Zero-point isotope shift between ²⁴Mg⁶³Cu and ²⁶Mg⁶³Cu

The ²Σ⁺ state of ²⁴Mg⁶³Cu, not rotating and with electron spin ignored, is modelled in cm⁻¹ on the whole line by

H = −1.90261 d²/dx² + V, V = 6550y² + 500y³ − 100y⁴ − 300y⁵, y = 1 − e⁻ˣ < 1.

Here x = 1.4(r − 2.523) for a bond length r in Å, and the reduced mass 17.3661 u gives the kinetic coefficient K = 1.90261. V was fitted to B3LYP/def2-TZVPP energies from 2.21 to 3.09 Å (rms error 1 cm⁻¹ about its unrounded minimum) and made to keep a single well outside that range; the rounded numbers define H.

For ²⁶Mg⁶³Cu (reduced mass 18.3898 u) V is the same and K = 1.7967. With E(K) the lowest eigenvalue, bound Δ = E(1.90261) − E(1.7967), and the rms spread of r in ²⁴Mg⁶³Cu. All claims are about this model, not about experiment.

Bounds, including derived ones and any figure marked "at least", are rounded outwards (lower ones down, upper ones up). Percentages of Δ come from the printed bounds, and ⟨V⟩ is the printed upper bound less the kinetic energy.

Sturm's theorem gives V ≥ 6249.6(y + 0.0009)² − 0.108, a Morse curve, so at each K used below

E(K) ≥ 1.0009√(6249.6K) − K/4 − 0.108.

This is 108.55 for ²⁴Mg⁶³Cu and 105.50 for ²⁶Mg⁶³Cu. The state exp(−px − be⁻ˣ) has kinetic energy Kp/2. For ²⁴Mg⁶³Cu, p = 58.16 and b = 58.6 give 55.32790 and ⟨V⟩ ≈ 55.83987, so E ≤ 111.16777, with energy variance 0.8698. For ²⁶Mg⁶³Cu, p = 59.86 and b = 60.3 give 53.77523 and ⟨V⟩ ≈ 54.26688, so E ≤ 108.04211, with energy variance 0.7997. From V ≥ 6270(y + 0.003)² − 2, the next levels are at least 322.3 and 313.3. Temple's inequality subtracts 0.8698/211.13 and 0.7997/205.26, leaving the lower bounds 111.16365 and 108.03821.

Subtracting gives 0.5 ≤ Δ ≤ 5.7 with the Morse bound. But H is linear in K, so E(K) is concave, and the slope Δ/0.10591 lies between those of chords reaching a distance h further out on either side, to fictitious masses. Errors in E are then multiplied by 0.10591/h, while curvature costs more as h grows. With h = 0.9, the Morse formula gives E(2.80261) ≥ 131.65 and E(0.8967) ≥ 74.59, so

(131.65 − 111.16777)/0.9 ≤ Δ/0.10591 ≤ (108.04211 − 74.59)/0.9, or 2.4 ≤ Δ ≤ 4.0.

The table repeats this with three grades of bound on E, each also calculated at the fictitious masses. The last multiplies the trial state by a sextic in y (5 ms per mass), which gives [111.1664633, 111.1664634] and [108.0408681, 108.0408682] for the two real ones.

Δ from | Morse | Temple | Temple, 7 functions
subtraction | [0.5, 5.7] | [3.1215, 3.1296] | [3.1255951, 3.1255953]
h = 0.9 | [2.4, 4.0] | [2.78, 3.73] | [2.78, 3.73]
h = 0.3 | [1.9, 4.2] | [2.96, 3.32] | [2.96, 3.32]
h = 0.07 | [−1.0, 7.0] | [3.04, 3.21] | [3.05, 3.21]
h = 0.02 | [−11, 17] | [3.05, 3.21] | [3.07, 3.19]
h = 0.004 | [−67, 71] | [2.96, 3.28] | [3.079, 3.174]

With the Morse bound, chords at h = 0.9 narrow the width from 166% of Δ to 51%. With Temple's, subtraction (0.26% of Δ) beats the best chords (5.1%, at h = 0.02). With 7 functions, subtraction (6.4×10⁻⁶% of Δ) beats the best chords (3.0%, at h = 0.004). The table's best ends give 3.1255951 ≤ Δ ≤ 3.1255953 cm⁻¹. The harmonic rule √6550·(√1.90261 − √1.7967) = 3.151569 is too high by at least 0.025; less the Morse term 0.10591/4 it is 3.125092, too low by at least 0.00050.

The slope dE/dK is ⟨−d²/dx²⟩. Chords to K = 1.90261 ± 0.002, with 11 functions, put it between 29.084 and 29.0995, so Heisenberg's inequality gives Var x ≥ 1/(4·29.0995). In the other direction, the sum rule Σₙ(Eₙ − E₀)|x₀ₙ|² = 1.90261 gives Var x ≤ 1.90261/(E₁ − E₀). From V ≥ 6290(y + 0.004)² − 3, E₂ ≥ 534, and Lehmann's method with 10 functions proves E₁ − E₀ ≥ 219.762. Dividing by the scale 1.4 Å⁻¹, the rms spread of r in ²⁴Mg⁶³Cu lies in [6.620, 6.647] pm. A grid solution has 6.634 pm, with 0.75% of the sum rule beyond n = 1 (both uncertified). The harmonic value 6.5938 pm is too low by at least 0.026 pm.

Gaps and ratios use the printed bounds unless stated. Intermediate decimals and uncertified values are each rounded from full precision, but the Morse term is subtracted from the harmonic rule as printed.